Stability against breakup of a negative biexciton with hole mass 1 and electron masses 3, 1 and 1 in a plane

Five point charges move in a continuous plane, with H = Σ pᵢ²/2mᵢ + Σᵢ<ⱼ qᵢqⱼ/rᵢⱼ and ħ = 1. Particles 1 to 5 have charges −1, +1, +1, −1, −1 and masses 3, 1, 1, 1, 1. E is the bottom of the spectrum, at zero total momentum, with identical particles symmetric in space. Labels such as 12 name groups of particles. Is there a bound state, and by how much?

All bounds are rounded outwards (lower ones down, upper ones up). Percentages come from the printed numbers and, except the first trial function's, are rounded down.

By the HVZ theorem the continuum starts at the lowest breakup into two fragments. A trial energy proves binding only against lower bounds on those. A fragment with no attraction counts as 0, and a pair with attraction −g/r and ν = 1/mᵢ + 1/mⱼ has −2g²/ν. Triples are bounded below by a verified local energy (Barta) or by their pairs, and quadruples by a splitting into triples. Upper bounds come from Gaussians or from their own breakups. Rounded outwards:
12, 13: g = 1, ν = 4/3, energy −1.5
24, 25, 34, 35: g = 1, ν = 2, energy −1
123: [−1.68758, −1.67063], at least 11% below its pair 12
124, 125, 134, 135: [−1.52850, −1.52014], at least 1.3% below its pair 12
234, 235: [−1.12963, −1.12158], at least 12% below its pair 24
245, 345: [−1.12963, −1.12158], at least 12% below its pair 24
1234, 1235: [−3.23664, −2.75133]
1245, 1345: [−1.77229, −1.52014]
2345: [−2.56427, −2.19287]

The breakups, up to symmetry, are:
fragments | their charges | energy
1234 + 5 | 0, −1 | [−3.23664, −2.75133]
245 + 13 | −1, 0 | [−2.62963, −2.62158]
124 + 35 | −1, 0 | [−2.52850, −2.52014]
2345 + 1 | 0, −1 | [−2.56427, −2.19287]
123 + 45 | +1, −2 | [−1.68758, −1.67063]
1245 + 3 | −2, +1 | [−1.77229, −1.52014]
234 + 15 | +1, −2 | [−1.12963, −1.12158]
145 + 23 | −3, +2 | 0
The lowest is 1234 + 5.

A first trial function is exp(−Σ aᵢⱼrᵢⱼ²), with a₁₂ = a₁₃ = 0.39, a₂₄ = a₂₅ = a₃₄ = a₃₅ = 0.071 and the rest zero. Its kinetic energy is Σaν ≈ (2 × 0.39 × 4/3 + 4 × 0.071 × 2) ≈ 1.608. Each ⟨1/r⟩ is √(2π/Ω), where Ω is the pair's resistance in a network of conductances aᵢⱼ: Ω₁₂ = Ω₁₃ = 2.222, Ω₁₄ = Ω₁₅ = 8.324, Ω₂₃ = 3.759, Ω₂₄ = Ω₂₅ = Ω₃₄ = Ω₃₅ = 7.982, Ω₄₅ = 14.08. The potential energy is −2 × 1.682 + 2 × 0.8688 + 1.293 − 4 × 0.8872 + 0.6680 ≈ −3.214. The total, about −1.606, is 50% short of −3.23664.

Sums of such Gaussians, symmetrized and with every aᵢⱼ locally optimized as a random search adds terms, under a growing cap on their widths, give in ball arithmetic the upper bounds U. Margins are relative, and rounded down.
Gaussians | U | margin below −3.23664 | below −2.75133 (no proof) | seconds
1 | −2.120 | −34.5% | −23.0% | 0.04
4 | −2.661 | −17.8% | −3.29% | 0.1
12 | −2.883 | −11.0% | 4.78% | 0.5
35 | −2.94294 | −9.08% | 6.96% | 1.3
100 | −2.95651 | −8.66% | 7.45% | 4.4
300 | −2.95864 | −8.59% | 7.53% | 33

The best U is 0.21 below the fragments' own upper bound, but two upper bounds prove nothing. Binding stays unproved until 1234 + 5 can be shown to lie above −2.95864. A separate splitting of H into triples gives E ≥ −4.3390, so the binding energy is at most 1.59.

In the last trial state (⟨1/r⟩ is rounded so as to raise the energy, and ⟨r⟩ is uncertified):
pairs | qᵢqⱼ | ⟨1/r⟩ | ⟨r⟩ | ⟨r⟩ of the pair alone
12, 13 | −1 | 2.1534 | 1.01 | 0.667
14, 15 | +1 | 0.90036 | 1.72 | –
23 | +1 | 1.1052 | 1.42 | –
24, 25, 34, 35 | −1 | 1.2992 | 1.59 | 1.00
45 | +1 | 0.68073 | 2.22 | –